Stretching zero-point energy of 2-aminothiophene

Consider the 5 bonds to hydrogen of 2-aminothiophene (SMILES Nc1cccs1), leaving out all other motion: 1 is N–H (1.015 Å, a = 2.14 Å⁻¹); 2 is N–H (1.016 Å, a = 2.16 Å⁻¹); 3 is C–H (1.088 Å, a = 1.9 Å⁻¹); 4 is C–H (1.092 Å, a = 1.91 Å⁻¹); 5 is C–H (1.091 Å, a = 1.92 Å⁻¹). With Δrᵢ a bond's extension and aᵢ its Morse parameter, let xᵢ = aᵢΔrᵢ ∈ ℝ, pᵢ = −i∂/∂xᵢ and yᵢ = 1 − exp(−xᵢ). Wilson's kinetic matrix and B3LYP/def2-SVP force constants, rounded and without couplings under 0.4%, give symmetric matrices g and f. In cm⁻¹, H = p·gp + y·fy, with

p·gp = 82.1p₁² + 83.7p₂² + 65.5p₃² + 66.1p₄² + 66.8p₅² − 4p₁p₂,
y·fy = 39800y₁² + 38900y₂² + 40500y₃² + 39000y₄² + 38500y₅².

Bound its lowest eigenvalue E. All claims are about this model, not about experiment.

Bounds, including any figure marked "at least", are rounded outwards (lower ones down, upper ones up); within lower bounds, ε and d·η/2 are rounded up, and the bonds' energies down, while the full N is shrunk slightly. The percentages below come from the printed numbers.

Uncoupled, each bond would be a Morse oscillator with energy √(gᵢᵢfᵢᵢ) − gᵢᵢ/4, in all 1787.1199 + 1783.4946 + 1612.3515 + 1589.0590 + 1586.9833 = 8359.0083. Since |2gᵢⱼpᵢpⱼ| ≤ ε(gᵢᵢpᵢ² + gⱼⱼpⱼ²) for ε = |gᵢⱼ|/√(gᵢᵢgⱼⱼ), and likewise for f, paying for the cross terms leaves the shares (0.975, 0.975, 1, 1, 1) of the gᵢᵢ and (1, 1, 1, 1, 1) of the fᵢᵢ. So E ≥ 1764.89 + 1761.31 + 1612.35 + 1589.05 + 1586.98 = 8314.58, and with one quantum in bond 5 the next level is at least 11388.34.

Completing a square with any vector field F(x) gives p·gp ≥ div F − F·g⁻¹F. Take F = N(y − η) for a matrix N with diagonal d, so that div F = Σdᵢ(1 − yᵢ), and put η = f⁻¹d/2. What remains is a quadratic form, and

E ≥ tr N − d·η/2 whenever f − Nᵀg⁻¹N ⪰ 0.

For N = diag(1785.7, 1782.5, 1628.7, 1605.5, 1603.6) that matrix has the pivots 938, 1.09, 1.32, 4.08, 4.00, and E ≥ 8406 − 90.05. The choice N = √(gf) makes the matrix vanish. Its trace is half the sum of the harmonic frequencies 3207.4, 3211.2, 3257.5, 3568.1, 3655.5, which before their rounding is at least 8449.7953. It has d = (1807.51, 1804.29, 1628.73, 1605.58, 1603.68) and η = (0.0227, 0.0232, 0.0201, 0.0206, 0.0208), whose unrounded values give d·η/2 ≤ 91.0440. A rounded version that passes the test exactly is N = [1807.51, −21.54, 0, 0, 0; −22.04, 1804.28, 0, 0, 0; 0, 0, 1628.72, 0, 0; 0, 0, 0, 1605.58, 0; 0, 0, 0, 0, 1603.68], which gives 8358.726.

From above, take the product of exp(−bᵢ(1 − mᵢ)xᵢ + bᵢyᵢ), with b = (22.02, 21.56, 24.87, 24.29, 24.01) and means ⟨y⟩ = m = (0.0227, 0.0232, 0.0201, 0.0206, 0.0208). Its energy is 4134.377 (kinetic) + 4133.616 (variances) + 91.015 (m·fm). Ritz's method multiplies it by polynomials in y. Each distance below is to the best opposite bound, 8358.753390 or 8358.753392, relative to the anharmonic correction 91.0440.

method | bound | distance | time
N diagonal | ≥ 8315.95 | 47% | 20 ms
N on bonds that meet (7 entries) | ≥ 8358.7513 | 0.0023% | 20 ms
N full (25 entries) | ≥ 8358.7513 | 0.0023% | 5 ms
degree 0 (1 function) | ≤ 8359.01 | 0.28% | 20 ms
degree 2 (21 functions) | ≤ 8358.7573 | 0.0043% | 20 ms
degree 4 (126 functions) | ≤ 8358.753395 | 5.5×10⁻⁶% | 30 ms
degree 6 (462 functions) | ≤ 8358.753392 | 2.2×10⁻⁶% | 30 ms

Temple's inequality, with the variance 0.0003900 at degree 6 and the next level's bound 11388.34, gives E ≥ 8358.753390. That beats the full N. So 8358.753390 ≤ E ≤ 8358.753392 for 2-aminothiophene, and the uncoupled value is too high by at least 0.25.

Forcing some entries of N to zero, and maximizing its trace again, shows what the 5 kinds of pair with the largest |NᵢⱼNⱼᵢ| are worth; the loss is the fall in the lower bound. Couplings are relative to the geometric mean of the diagonal, and the correlation of the y's is the Ritz state's.

pairs | bonds | in g | in f | correlation | loss
(1,2) | N–H, N–H | −0.024 | 0 | −0.012 | 43
(1,3) | N–H, C–H | 0 | 0 | 0.000 | <0.3
(1,4) | N–H, C–H | 0 | 0 | 0.000 | <0.3
(1,5) | N–H, C–H | 0 | 0 | 0.000 | <0.3
(2,3) | N–H, C–H | 0 | 0 | 0.000 | <0.3

For other masses, recalculate the full N, and the Ritz value at degree 6 with b and m adapted to the new g. A deuteron on bond 1 makes g₁₁ = 43.83 and 7881.2932 ≤ E ≤ 7881.2960. A deuteron on bond 2 makes g₂₂ = 44.71 and 7882.7231 ≤ E ≤ 7882.7259. A deuteron on bond 3 makes g₃₃ = 35.33 and 7933.7550 ≤ E ≤ 7933.7571. A deuteron on bond 4 makes g₄₄ = 35.61 and 7939.2592 ≤ E ≤ 7939.2613. A deuteron on bond 5 makes g₅₅ = 35.99 and 7939.8921 ≤ E ≤ 7939.8942. In this model deuterium therefore prefers bond 1 (N–H), by at least 1.4 cm⁻¹.

Gaps and ratios use the printed bounds unless stated. Intermediate decimals and uncertified values are each rounded from full precision. The final lower bound is from Temple's inequality. The rounded N that is printed proves less.